Raising a lower bound with many small moment matrices: 5 electrons in 4 orbitals of TiCH₂⁻ with its C–H3 and C–H4 bonds stretched to 1.25 Å

TiCH₂⁻, with its C–H3 and C–H4 bonds stretched from 1.09 to 1.25 Å. It lies in the yz plane. We keep 5 electrons in 4 atom-centred combinations of ROHF/def2-SVP orbitals of the doublet, and freeze the other 26. They are 1 = sp(C→H3), 2 = s(H3), 3 = dyz(Ti), 4 = px(C).

Let a_p and b_p remove an up and a down electron from orbital p, and E_pq = a_p†a_q + b_p†b_q. Then H = Σ h_pq E_pq + ½ Σ (pq|rs) (E_pq E_rs − δ_qr E_ps) is defined by these rounded integrals, with h_pq = h_qp and (pq|rs) = (qp|rs) = (rs|pq). Any others are set to zero. That can drop small repulsion integrals. With that and the rounding, this H is only a model of the active space. Energies are in millihartree.
h11 = −1695, h22 = −1389, h33 = −1441, h44 = −1535, h12 = −312, h13 = −51, h23 = 6
(11|11) = 757, (11|22) = 449, (11|33) = 253, (11|44) = 516, (22|22) = 750, (22|33) = 186, (22|44) = 321, (33|33) = 627, (33|44) = 273, (44|44) = 486
(12|12) = 13, (13|13) = 3, (14|14) = 43, (24|24) = 4, (34|34) = 2
(11|12) = −6, (11|13) = −3, (11|23) = 2, (22|12) = 12, (22|23) = 9, (33|12) = −6, (33|13) = −9, (44|12) = −12, (44|13) = 4
(14|24) = 2

E₀ is the lowest energy of this finite-basis H for 5 electrons with total spin 1/2. ⟨H⟩ is linear in the moments γ_pq = ⟨E_pq⟩ and Γ(pq|rs) = ⟨E_pq E_rs⟩ − δ_qr γ_ps, the spin-free one- and two-electron reduced density matrices (RDMs). As H is real, we can take the state to be real, with γ_pq = γ_qp and Γ(pq|rs) = Γ(rs|pq) = Γ(qp|sr). Minimizing ⟨H⟩ over all values of the moments that meet a chosen set of necessary conditions is a semidefinite program, and gives a lower bound (the variational 2-RDM method, or bootstrap).

Our operators are the excitations E_pq, the triplet excitations M_pq = √6 b_p†a_q, the singlet pairs S_pq = b_q a_p + b_p a_q, the triplet pairs T_pq = √6 a_q a_p, the hole pairs S† and T†, and c_p = √2 a_p and c†. The square roots only clear fractions. Averaging a state over all directions of its spin leaves γ and Γ unchanged, so we always do so, for trial states too. Then γ and Γ determine the averages of our operators' products. Normal ordering gives
⟨M_pq†M_rs⟩ = 3δ_pr γ_qs − Γ(qp|rs) − 2Γ(qs|rp)
⟨S_pq†S_rs⟩ = Γ(pr|qs) + Γ(ps|qr)
⟨T_pq†T_rs⟩ = Γ(pr|qs) − Γ(ps|qr)
For holes, add 2δ_pq w_rs + 2δ_rs w_pq − δ_ps w_rq − δ_rq w_ps to each Γ(pq|rs), where w = δ − γ.

The N-representability conditions that we impose are:
- Sum rules, two for the number of electrons and one for the total spin: R = Σ γ_pp − 5, R_pq = Σ_r Γ(pq|rr) − 4γ_pq and V = Σ Γ(pq|qp) + 4 are zero.
- Box bounds: 0 ≤ γ_pp ≤ 2, 0 ≤ Γ(pp|qq) ≤ 4, and any other γ is within ±1 and Γ within ±2.
- ⟨A†A⟩ ≥ 0 for each single operator A above.
- The square O†O has ⟨O†O⟩ ≥ 0 for every real combination O of the operators in a chosen basis, so that their moment matrix ⟨A†B⟩ is positive semidefinite. It has a block for each type of operator, and the constant 1 counts as type E. Complete blocks give the P (S, T), Q (S†, T†) and G (E, M) conditions.

This H is small enough to diagonalize, so we do that first. To make a trial state, we take the main kets of the exact lowest state, and optimize and round their amplitudes. This trial state, which we don't normalize, gives an upper bound. In its kets, pq creates the singlet pair a_p†b_q† + a_q†b_p†, pp creates a_p†b_p†, and a lone p creates a_p†.
ψ = 100|12 33 4⟩ + 78|11 33 4⟩ + 76|22 33 4⟩ − 11|11 23 4⟩ + 10|13 22 4⟩ + 7|14 33 2⟩
Its energy is U ≈ −4722.371, and its correlation energy, counted from the determinant of its most occupied natural orbitals, is 18.2. The orbitals hold 1.02, 1.00, 1.99 and 1.00 electrons, each rounded separately. By the gap we mean U minus the lower bound, and by a gain or loss a rise or fall of the lower bound. We also solve with complete blocks beforehand, and use that bound and E₀ to judge our progress and decide when to stop.

We start with these operators in the basis:
Complete blocks: S, T
The bound is then −4924.6.

Small matrices are cheaper than large ones, so instead of enlarging that basis we now choose small sets of operators of one type, and require each set's own moment matrix to be positive semidefinite. Sets may overlap. A step can start a new set, extend one, or merge two, and its cost is the number of new entries below the diagonal. At each step we look for moves that would rule out the current minimizer, and shortlist them by cheap estimates that use ψ. We try each candidate by solving again, and keep the one that gains most for its cost. Those that we show or work through are picked afterwards: the best of each sort of move, and a random sample of the others. Choices are made before rounding, and ties or very near ties are broken arbitrarily. Gains, losses and computed bounds follow from the rounded gaps, so a very small gain or loss shows as zero. Moments, matrix entries, weights and other diagnostics are each rounded from unrounded values, so they can disagree in the last digits, or show as zero when small. Numbers are computed in floating point unless they are called proved. Proved bounds are rounded outwards, and the windows between them come from the printed numbers, as do percentages. By the minimizer we mean the optimal moments, taken near their analytic centre if they aren't unique.

Steps 1 to 14, showing only what we keep:
step | gap | choice | cost | gain
1 | 202.2 | start {S12†, S22†} | 1 | 82.0
2 | 120.2 | start {T12†, T13†} | 1 | 52.8
3 | 67.4 | start {S13†, S33†} | 1 | 15.9
4 | 51.5 | start {M11, M12} | 1 | 8.7
5 | 42.8 | start {S14†, S34†} | 1 | 6.6
6 | 36.2 | start {S11†, S44†} | 1 | 6.1
7 | 30.1 | add S12† to {S11†, S44†} | 2 | 5.1
8 | 24.97 | start {S12†, S33†} | 1 | 2.72
9 | 22.25 | start {T12†, T23†} | 1 | 2.22
10 | 20.03 | start {S14†, S24†} | 1 | 6.90
11 | 13.13 | start {M12, M22} | 1 | 4.14
12 | 8.99 | start {S13†, S23†} | 1 | 1.56
13 | 7.43 | add M44 to {M12, M22} | 2 | 1.31
14 | 6.12 | start {S33†, S44†} | 1 | 0.35

Step 15. The gap is 5.77. We try 18 candidates, and show 7.
The off-diagonal moments that lower the minimizer's energy most, relative to ψ, are γ13 = 0.149 (0.118 in ψ; coefficient −102 in ⟨H⟩, counting every term with this moment), Γ(14|41) = −0.62 (−0.57 in ψ; coefficient 43 in ⟨H⟩) and Γ(13|33) = 0.149 (0.118 in ψ; coefficient −18 in ⟨H⟩).
candidate | a violated O | ⟨O†O⟩ | in ψ | cost | gain
merge {S14†, S34†} and {S14†, S24†} | S34† − 0.7 S24† − 0.6 S14† | −0.23 | 0.014 | 1 | 0.16
add S23† to {S12†, S22†} | S23† − 0.2 S22† | −0.031 | 0.0027 | 2 | 1.02
add S13† to {S33†, S44†} | S13† + 0.9 S44† | −0.37 | 0.013 | 2 | 0.16
start {E34, E41} | E34 + 0.3 E41 | −0.035 | 0.047 | 1 | 0.12
start {M13, M33} | M33 + 0.1 M13 | −0.046 | 0.0015 | 1 | 0.33
start {S13†, S44†} | S13† + 0.9 S44† | −0.37 | 0.013 | 1 | 0.16
start {c1†, c3†} | c3† + 0.1 c1† | −0.015 | 0.0006 | 1 | 0.32
We add S23† to {S12†, S22†}.

Step 16. The gap is 4.75. We try 19 candidates, and show 8.
The minimizer has Γ(14|34) = −0.13 (0.00 in ψ; coefficient 0 in ⟨H⟩), γ11 = 1.01, γ33 = 1.98, γ44 = 1.01, Γ(11|33) = 2.00, Γ(13|31) = −1.00 and Γ(44|44) = 0.03. For O = S13† + S44†,
⟨O†O⟩ = [2 − γ11 − γ33 + Γ(11|33) + Γ(13|31)] + [4 − 4γ44 + 2Γ(44|44)] + 4Γ(14|34) = 0.01 + 0.02 − 0.52 = −0.49, against 0.013 in ψ.
candidate | a violated O | ⟨O†O⟩ | in ψ | cost | gain
merge {S13†, S33†} and {S12†, S33†} | S13† − 0.2 S12† | −0.065 | 0.011 | 1 | 0.35
merge {S13†, S33†} and {S33†, S44†} | S13† + S44† | −0.49 | 0.013 | 1 | 0.16
add M13 to {M11, M12} | M12 − 0.7 M11 + 0.14 M13 | −0.057 | 0.027 | 2 | 0.36
add S44† to {S13†, S33†} | S13† + S44† | −0.49 | 0.013 | 2 | 0.16
add S44† to {S13†, S23†} | S23† + S44† | −0.49 | 0.016 | 2 | 0.16
start {E21, E31} | E31 − 0.2 E21 | −0.032 | 0.013 | 1 | 0.31
start {M11, M32} | M32 + 0.2 M11 | −0.081 | 0.018 | 1 | 0.20
start {S12†, S13†} | S13† − 0.2 S12† | −0.065 | 0.011 | 1 | 0.33
We merge {S13†, S33†} and {S12†, S33†}.

The dual solution is a certificate: it writes ⟨H⟩ as the bound plus nonnegative terms, such as weighted squares. A term's slack is its value in ψ, so the slacks add up to the gap and show where the bound, or ψ, falls short. In a tight certificate, an operator's square can therefore have a large weight only if the operator nearly annihilates ψ. A certificate's split into squares isn't unique, so squares that we quote in different places can come from different splits.

Step 17. The gap is 4.40. We try 19 candidates, and show 6.
Slack in each block or other part of the certificate, leaving out any that rounds to zero: single operators 0.01, M 0.65, S 1.57, S† 1.04, T 1.11, T† 0.02.
Terms with most slack, taking at most one from each block: the square of S14 − 0.75 S24 − 0.04 S34 with weight 28 has 0.9; the square of S14† + 0.74 S24† with weight 33 has 0.9; the square of T12 + 0.14 T23 + … with weight 107 has 0.7.
The minimizer has Γ(24|34) = −0.14 (0.00 in ψ; coefficient 0 in ⟨H⟩), γ22 = 0.99, γ33 = 1.98, γ44 = 1.02, Γ(22|33) = 1.95, Γ(23|32) = −0.96 and Γ(44|44) = 0.04. For O = S23† + S44†,
⟨O†O⟩ = [2 − γ22 − γ33 + Γ(22|33) + Γ(23|32)] + [4 − 4γ44 + 2Γ(44|44)] + 4Γ(24|34) = 0.02 + 0.00 − 0.56 = −0.54, against 0.016 in ψ.
candidate | a violated O | ⟨O†O⟩ | in ψ | cost | gain
merge {S14†, S34†} and {S14†, S24†} | S34† − 0.7 S24† − 0.6 S14† | −0.28 | 0.014 | 1 | 0.32
add M13 to {M11, M12} | M12 − 0.8 M11 + 0.1 M13 | −0.040 | 0.010 | 2 | 0.23
add M21 to {M12, M22, M44} | M22 − 0.8 M21 + 0.5 M12 + 0.1 M44 | −0.048 | 0.039 | 3 | 0.39
add S23† to {S33†, S44†} | S23† + S44† | −0.54 | 0.016 | 2 | 0.29
start {S23†, S44†} | S23† + S44† | −0.54 | 0.016 | 1 | 0.15
start {S24†, S34†} | S34† − 0.3 S24† | −0.086 | 0.021 | 1 | 0.32
We merge {S14†, S34†} and {S14†, S24†}.

Step 18. The gap is 4.08. We try 19 candidates, and show 8.
The minimizer has Γ(24|34) = −0.14 (0.00 in ψ; coefficient 0 in ⟨H⟩), γ22 = 0.99, γ33 = 1.98, γ44 = 1.02, Γ(22|33) = 1.95, Γ(23|32) = −0.96 and Γ(44|44) = 0.04. For O = S23† + S44†,
⟨O†O⟩ = [2 − γ22 − γ33 + Γ(22|33) + Γ(23|32)] + [4 − 4γ44 + 2Γ(44|44)] + 4Γ(24|34) = 0.02 + 0.00 − 0.56 = −0.54, against 0.016 in ψ.
candidate | a violated O | ⟨O†O⟩ | in ψ | cost | gain
merge {T12†, T13†} and {T12†, T23†} | T23† + 0.8 T13† | −0.055 | 0 | 1 | 0.30
add M13 to {M11, M12} | M12 − 0.8 M11 + 0.1 M13 | −0.033 | 0.010 | 2 | 0.14
add S23† to {S33†, S44†} | S23† + S44† | −0.54 | 0.016 | 2 | 0.19
add S44† to {S12†, S13†, S33†} | S13† + S44† | −0.55 | 0.013 | 3 | 0.15
add T23† to {T12†, T13†} | T23† + 0.8 T13† | −0.055 | 0 | 2 | 0.30
add T13† to {T12†, T23†} | T23† + 0.8 T13† | −0.055 | 0 | 2 | 0.30
start {E22, E31} | E31 − 0.1 E22 | −0.011 | 0.0012 | 1 | 0.19
start {T13†, T23†} | T23† + 0.8 T13† | −0.055 | 0 | 1 | 0.30
We merge {T12†, T13†} and {T12†, T23†}.

Step 19. The gap is 3.78. We try 19 candidates, and show 8.
The minimizer has Γ(11|12) = 0.484 (0.493 in ψ; coefficient −12 in ⟨H⟩) and Γ(11|22) = 0.646 (0.632 in ψ). For A = M12, B = M11 and C = M13,
⟨A†A⟩ = 3γ22 − 2Γ(11|22) − Γ(12|21) = 1.100
⟨A†B⟩ = 3γ12 − 3Γ(11|12) = 1.433, ⟨B†B⟩ = 3γ11 − 3Γ(11|11) = 1.867
⟨A†C⟩ = 3γ23 − 2Γ(11|23) − Γ(12|31) = −0.09, ⟨B†C⟩ = 3γ13 − 3Γ(11|13) = 0.34, ⟨C†C⟩ = 3γ33 − 2Γ(11|33) − Γ(13|31) = 2.96
So O = A − 0.8B + 0.1C has ⟨O†O⟩ = −0.041, against 0.010 in ψ.
candidate | a violated O | ⟨O†O⟩ | in ψ | cost | gain
merge {M11, M12} and {M12, M22, M44} | M12 − 0.5 M11 + 0.3 M22 + 0.1 M44 | −0.016 | 0.029 | 2 | 0.50
merge {S33†, S44†} and {S12†, S13†, S33†} | S13† + S44† − 0.1 S12† | −0.60 | <0.001 | 2 | 0.11
add M13 to {M11, M12} | M12 − 0.8 M11 + 0.1 M13 | −0.041 | 0.010 | 2 | 0.37
add M23 to {M11, M12} | M12 − 0.8 M11 − 0.1 M23 | −0.041 | 0.011 | 2 | 0.33
add M11 to {M12, M22, M44} | M12 − 0.5 M11 + 0.3 M22 + 0.1 M44 | −0.016 | 0.029 | 3 | 0.50
add M21 to {M12, M22, M44} | M21 − 0.8 M22 − 0.1 M44 | −0.023 | 0.056 | 3 | 0.53
start {E22, E31} | E31 − 0.2 E22 | −0.013 | 0.0094 | 1 | 0.35
start {S13†, S44†} | S13† + S44† | −0.59 | 0.013 | 1 | 0.11
We start {E22, E31}.

Step 20. The gap is 3.43. We try 19 candidates, and show 6.
candidate | a violated O | ⟨O†O⟩ | in ψ | cost | gain
merge {M11, M12} and {M12, M22, M44} | M12 − 0.45 M11 + 0.3 M22 + 0.05 M44 | −0.014 | 0.019 | 2 | 0.28
merge {S33†, S44†} and {S12†, S13†, S33†} | S13† + S44† − 0.1 S12† | −0.54 | <0.001 | 2 | 0.11
add M13 to {M11, M12} | M12 − 0.8 M11 + 0.1 M13 | −0.043 | 0.010 | 2 | 0.29
add S13† to {S11†, S12†, S44†} | S13† + S44† | −0.52 | 0.013 | 3 | 0.21
add S23† to {S33†, S44†} | S23† + S44† | −0.51 | 0.016 | 2 | 0.09
start {S13†, S44†} | S13† + S44† | −0.52 | 0.013 | 1 | 0.11
We add M13 to {M11, M12}.

Step 21. The gap is 3.14. We try 21 candidates, and show 8.
Slack by part: E 0.03, M 0.49, S 0.98, S† 1.12, T 0.50, T† 0.02.
Terms with most slack: the square of S14† + 0.76 S24† + 0.03 S34† with weight 43 has 1.0; the square of S14 − 0.78 S24 − 0.09 S34 with weight 32 has 0.8.
Off the diagonal, the energy is lowered most by Γ(14|41) = −0.64 (−0.57 in ψ; coefficient 43 in ⟨H⟩), γ13 = 0.125 (0.118 in ψ; coefficient −102 in ⟨H⟩) and Γ(12|12) = 0.371 (0.382 in ψ; coefficient 13 in ⟨H⟩).
The minimizer has Γ(14|34) = −0.053 (0.00 in ψ; coefficient 0 in ⟨H⟩), γ11 = 1.02, γ33 = 1.98, γ44 = 1.003, Γ(11|33) = 2.01, Γ(13|31) = −0.99 and Γ(44|44) = 0.006. For O = S44† + 0.9 S13†,
⟨O†O⟩ = [4 − 4γ44 + 2Γ(44|44)] + 0.81[2 − γ11 − γ33 + Γ(11|33) + Γ(13|31)] + 3.6Γ(14|34) = 0.000 + 0.016 − 0.191 = −0.175, against 0.010 in ψ.
candidate | a violated O | ⟨O†O⟩ | in ψ | cost | gain
merge {M12, M22, M44} and {M11, M12, M13} | M12 − 0.8 M11 + 0.1 M13 + 0.07 M44 | −0.011 | 0.010 | 4 | 0.27
merge {S11†, S12†, S44†} and {S12†, S13†, S33†} | S44† + 0.9 S13† − 0.001 S33† | −0.18 | 0.010 | 4 | 0.09
merge {S13†, S23†} and {S12†, S13†, S33†} | S23† + S33† + 0.1 S12† | −0.42 | <0.001 | 2 | 0.01
add M44 to {M11, M12, M13} | M12 − 0.8 M11 + 0.1 M13 + 0.07 M44 | −0.011 | 0.010 | 3 | 0.26
add S13† to {S33†, S44†} | S44† + 0.9 S13† | −0.18 | 0.010 | 2 | 0.06
add S44† to {S12†, S22†, S23†} | S44† + 0.9 S23† | −0.17 | 0.013 | 3 | 0.07
add S44† to {S12†, S13†, S33†} | S44† + 0.9 S13† | −0.18 | 0.010 | 3 | 0.06
start {S13†, S44†} | S44† + 0.9 S13† | −0.18 | 0.010 | 1 | 0.06
We add M44 to {M11, M12, M13}.

Step 22. The gap is 2.880. We try 20 candidates, and show 8.
The minimizer has Γ(12|33) = 1.911 (1.925 in ψ; coefficient −12 in ⟨H⟩). For A = M31 and B = M32,
⟨A†A⟩ = 3γ11 − 2Γ(11|33) − Γ(13|31) = 0.019
⟨A†B⟩ = 3γ12 − 2Γ(12|33) − Γ(13|32) = 0.0263, ⟨B†B⟩ = 3γ22 − 2Γ(22|33) − Γ(23|32) = 0.021
So O = A − B has ⟨O†O⟩ = −0.013, against 0.0002 in ψ.
candidate | a violated O | ⟨O†O⟩ | in ψ | cost | gain
merge {S13†, S23†} and {S12†, S13†, S33†} | S23† + S33† + 0.1 S12† | −0.45 | <0.001 | 2 | 0.028
add S13† to {S11†, S12†, S44†} | S13† + 0.9 S44† + 0.2 S11† | −0.076 | 0.0035 | 3 | 0.045
add S22† to {S11†, S12†, S44†} | S11† − S22† + 0.9 S44† | −0.023 | 0.0005 | 3 | 0.031
add S23† to {S33†, S44†} | S23† + S33† | −0.44 | 0.016 | 2 | 0.012
start {E14, E24} | E14 + 0.76 E24 | −0.0022 | 0.024 | 1 | 0.026
start {M22, M31} | M31 − 0.1 M22 | −0.0053 | 0.00066 | 1 | 0.098
start {M23, M33} | M33 − 0.2 M23 | −0.12 | 0.021 | 1 | 0.001
start {M31, M32} | M31 − M32 | −0.013 | 0.0002 | 1 | 0.049
We start {M22, M31}.

Step 23. The gap is 2.782. We try 24 candidates, and show 8.
The minimizer has Γ(23|33) = −0.223 (−0.12 in ψ; coefficient 0 in ⟨H⟩), γ22 = 1.00, γ23 = −0.121, γ33 = 1.983, Γ(22|33) = 1.97, Γ(23|32) = −0.97 and Γ(33|33) = 1.97. For O = S23† + S33†,
⟨O†O⟩ = [2 − γ22 − γ33 + Γ(22|33) + Γ(23|32)] + [4 − 4γ33 + 2Γ(33|33)] + 2[2Γ(23|33) − 2γ23] = 0.02 + 0.01 − 0.41 = −0.38, against 0.016 in ψ.
candidate | a violated O | ⟨O†O⟩ | in ψ | cost | gain
merge {S11†, S12†, S44†} and {S12†, S13†, S33†} | S44† + 0.9 S13† − 0.004 S33† | −0.16 | 0.010 | 4 | 0.151
merge {S13†, S23†} and {S12†, S22†, S23†} | S13† + 0.9 S22† + 0.6 S12† | −0.15 | 0.001 | 2 | 0.090
merge {S33†, S44†} and {S12†, S13†, S33†} | S44† + 0.9 S13† − 0.1 S12† | −0.17 | <0.001 | 2 | 0.063
add M21 to {M11, M12, M13, M44} | M11 + 0.63 M21 − 0.6 M12 − 0.1 M44 − 0.07 M13 | −0.011 | 0.017 | 4 | 0.207
add S33† to {S13†, S23†} | S23† + S33† | −0.38 | 0.016 | 2 | 0.002
add S23† to {S33†, S44†} | S23† + S33† | −0.38 | 0.016 | 2 | 0.047
start {M21, M31} | M31 − 0.2 M21 | −0.031 | 0.0052 | 1 | 0.072
start {S11†, S13†} | S13† + 0.2 S11† | −0.022 | 0.0035 | 1 | 0.063
We start {M21, M31}.

Step 24. The gap is 2.710. We try 26 candidates, and show 7.
The minimizer has Γ(23|33) = −0.225 (−0.12 in ψ; coefficient 0 in ⟨H⟩), γ22 = 1.00, γ23 = −0.119, γ33 = 1.983, Γ(22|33) = 1.97, Γ(23|32) = −0.97 and Γ(33|33) = 1.97. For O = S23† + S33†,
⟨O†O⟩ = [2 − γ22 − γ33 + Γ(22|33) + Γ(23|32)] + [4 − 4γ33 + 2Γ(33|33)] + 2[2Γ(23|33) − 2γ23] = 0.02 + 0.01 − 0.42 = −0.39, against 0.016 in ψ.
candidate | a violated O | ⟨O†O⟩ | in ψ | cost | gain
merge {M12, M22, M44} and {M11, M12, M13, M44} | M12 + 0.4 M22 − 0.38 M11 + 0.07 M44 + 0.06 M13 | −0.0028 | 0.0066 | 2 | 0.201
add M22 to {M11, M12, M13, M44} | M12 + 0.4 M22 − 0.38 M11 + 0.07 M44 + 0.06 M13 | −0.0028 | 0.0066 | 4 | 0.201
add M32 to {M22, M31} | M31 − M32 | −0.0075 | 0.00019 | 2 | 0.045
add S33† to {S13†, S23†} | S23† + S33† | −0.39 | 0.016 | 2 | 0.001
add S33† to {S12†, S22†, S23†} | S23† + S33† | −0.39 | 0.016 | 3 | 0.009
start {E14, E24} | E14 + 0.75 E24 | −0.0035 | 0.025 | 1 | 0.058
start {T14†, T34†} | T34† + 0.1 T14† | −0.0056 | 0.00075 | 1 | 0.061
We merge {M12, M22, M44} and {M11, M12, M13, M44}.

Steps 25 to 31, showing only what we keep:
step | gap | choice | cost | gain
25 | 2.509 | start {S11†, S13†} | 1 | 0.099
26 | 2.410 | start {T14†, T34†} | 1 | 0.243
27 | 2.167 | start {S13†, S44†} | 1 | 0.111
28 | 2.056 | merge {M21, M31} and {M11, M12, M13, M22, M44} | 10 | 0.538
29 | 1.518 | start {S11†, S22†} | 1 | 0.517
30 | 1.001 | merge {S11†, S13†} and {S11†, S22†} | 1 | 0.232
31 | 0.769 | start {S11†, S33†} | 1 | 0.055

We stop here, because the gap meets our target of 0.728. We did try 25 more candidates, which would have gained up to 0.049, but we leave them out. We end with 14 sets and 46 entries, for which the bound is −4723.085 and the gap is 0.714:
set | loss if removed
E22, E31 | 0.000
M22, M31 | 0.000
M11, M12, M13, M21, M22, M31, M44 | 6.01
S11†, S12†, S44† | 10.53
S13†, S23† | 0.393
S33†, S44† | 0.113
S12†, S22†, S23† | 0.511
S12†, S13†, S33† | 0.184
S14†, S24†, S34† | 0.490
S13†, S44† | 0.030
S11†, S13†, S22† | 0.824
S11†, S33† | 0.055
T12†, T13†, T23† | 1.347
T14†, T34† | 0.760
Merging all the sets of each type would take 77 entries and leave a gap of 0.636.

Completing every block, which gives all of P, Q and G, would leave a gap of 0.426. Adding the T1 and T2 conditions as well, ⟨O†O + OO†⟩ ≥ 0 for every cubic O, would leave 0.047.

For a proof in whole numbers, we take the conditions that we chose, and leave out operators or split blocks wherever that loses little. We then search for whole numbers near their sum-of-squares certificate for 40⟨H⟩, by lattice reduction and simulated annealing. Each Gram matrix Z below is given by its lower triangle. It is positive semidefinite, since in Gaussian elimination every pivot is positive, and so Σ Z_AB ⟨A†B⟩ ≥ 0.

M21: 3080
M11: 2665 2826
M12: −2388 −2501 2402
M31: −107 −218 −118 1278
M22: −1694 −1272 1336 −384 1198
M44: −262 −241 222 −2 146 23
M13: 0 −72 61 16 −26 2 10
Pivots: 3080, 520, 187, 744, 0.06, 0.05, 0.02

S22: 2227
S11: −1550 1354
S12: −489 120 284
S44: 40 168 −166 176
S13: 228 −185 −29 −19 27
S23: 234 −177 −40 0 24 27
Pivots: 2227, 275, 0.20, 35, 0.60, 0.12

S44†: 992
S11†: 262 342
S12†: 206 266 207
Pivots: 992, 273, 0.10

S13†: 143
S23†: 116 103
Pivots: 143, 8.9

S33†: 766
S44†: 20 713
Pivots: 766, 712

S23†: 686
S22†: −54 574
S12†: 36 452 365
Pivots: 686, 570, 0.01

S33†: 3725
S13†: 431 56
Pivots: 3725, 6.1

S34†: 5026
S14†: 691 96
Pivots: 5026, 1.0

S44†: 732
S13†: 19 13
Pivots: 732, 13

S11†: 2005
S22†: −1902 1812
S13†: 301 −228 486
Pivots: 2005, 7.7, 11

S33†: 3559
S11†: 54 1
Pivots: 3559, 0.18

T23†: 1560
T12†: −816 686
T13†: 140 17 61
Pivots: 1560, 259, 17

T34†: 5690
T14†: 691 84
Pivots: 5690, 0.08

Sum rules: −12733 R + 15842 R11 − 1040 R12 − 2444 R13 + 8996 R22 − 3932 R33 + 4136 R44 + 372 V
Subtract the averages of all these from 40⟨H⟩. For example, these coefficients of 40⟨H⟩ split as follows:
γ12: −24960 = −25170 (M) − 3104 (S†) − 840 (T†) + 4160 (sum rules) − 6 (remainder)
γ13: −4080 = −432 (M) − 4382 (S†) − 9042 (T†) + 9776 (sum rules)
Γ(12|22): 960 = 2148 (M) − 1956 (S) + 1808 (S†) − 1040 (sum rules)
Γ(12|33): −480 = 48 (S) + 232 (S†) + 280 (T†) − 1040 (sum rules)
Γ(12|44): −960 = 80 (M) − 1040 (sum rules)
Γ(14|41): 1720 = 964 (M) + 96 (S†) − 84 (T†) + 744 (sum rules)
The remainder is −188885 − 6γ12 − 19γ33 + 55Γ(44|44), which by the box bounds is at least −188929.
So E₀ ≥ −188929/40. The computed bound was −4723.085, so this shorter proof gives up 0.140.

With the trial state, we have proved −4723.225 ≤ E₀ ≤ −4722.371, a window of 0.854, or 4.7% of ψ's correlation energy. Our earlier diagonalization gave E₀ ≈ −4722.418, so the lower bound is off by 0.807 and the upper by 0.047.